A one-dimensional complex A₂B with contact forces

The real line holds two bosons A of mass 2 and charge −1 and one particle B of mass 9 and charge 1. H = Σpᵢ²/2mᵢ + Σgᵢⱼδ(xᵢ − xⱼ) over three pairs (ħ = 1), with the charges' products g(AA) = 1 and g(AB) = −1. Is A₂B stable, and where is the bottom E of its spectrum?

Decimal bounds, including those on the margin of stability, are rounded outwards (lower ones down, upper ones up). Percentages come from the printed bounds.

A pair of reduced mass μ has the cusp exp(−κ|x|), with κ = −μg: κ(AA) = −1 × 1 = −1 and κ(AB) = 1 × 18/11 = 18/11. So AB is bound at −½ × 18/11 × 1 = −9/11.

Hall–Post: the internal kinetic energy is the sum of the pairs' relative ones with weights (mᵢ + mⱼ)/13, and each weight divides that pair's energy. Dropping the AA repulsion leaves E ≥ −2 × (9/11)/(11/13) = −234/121 ≥ −1.9339.

Barta: E is at least the least Hψ/ψ of any positive ψ. The product ψ of the three cusps cancels every δ, and decays in each gap at the rate a = Σκ of the pairs spanning it. With vᵢ = −∂ᵢ ln ψ/mᵢ, the two orderings up to reflection have
ordering | a | v | Hψ/ψ = −Σ½mv² | probability
AAB | 7/11, 36/11 | −7/22, −29/22, 4/11 | −49/484 − 841/484 − 72/121 = −589/242 | 7/25
ABA | 7/11, 7/11 | −7/22, 0, 7/22 | −49/484 − 49/484 = −49/242 | 18/25
The least value, in AAB, proves E ≥ −589/242 ≥ −2.4339. The probabilities go as 1/Πa, halved for ABA with no separate mirror image, and averaging gives E ≤ −91/110 ≤ −0.8272.

The v need not be a gradient. Squaring ∂ᵢ + mᵢvᵢ proves E ≥ −max Σ½mv² whenever the separation speeds of two neighbours, before and after their exchange, add up to at least −2g: −2 for AA and 2 for AB. The optimum rounds to this, with v reversed and negated in mirror images.
ordering | v | Σ½mv²
AAB | 0, −1, 0.22 | 1.2178
ABA | −0.78, 0, 0.78 | 1.2168
In AAB, for instance, AA has 2 × (−1) = −2 and AB has 1.22 + 0.78 = 2 with ABA. Hence E ≥ −1.2178.

For an upper bound, let the rate in a gap depend freely on the two groups that it separates: a = 1.1 for A–AB and 2.9 for B–A₂.
ordering | probability | v | Σ½mv² | contacts Σga
AAB | 0.4314 | −0.55, −0.9, 29/90 | 1.580 | 1.1 − 2.9 = −1.8
ABA | 0.5686 | −0.55, 0, 0.55 | 0.6050 | −1.1 − 1.1 = −2.2
The unrounded entries give E ≤ −1.0019, and sums of 3, 8 and 24 such functions, with identical particles told apart and then symmetrized, give −1.0489, −1.0598 and −1.0621 (0.75 s).

Against E ≤ −1.0621, relative gaps are 82% for Hall–Post, 129% for Barta and 15% for the unrounded v, whose bound is −1.2174 (6 ms). Dropping the AA repulsion lowers that to −1.651. Uncertified, the optimum's multipliers (and the trial state) give probability 0.390 (0.525) to ABA and 0.610 (0.475) to AAB, while ⟨δ⟩ is under 0.01 (0.35) for AA and 1.22 (1.24) for AB.

Thresholds are −9/11 for A + AB and 0 for B + A₂. So A₂B is stable, by at least 0.2439 and at most 0.3993, against A + AB.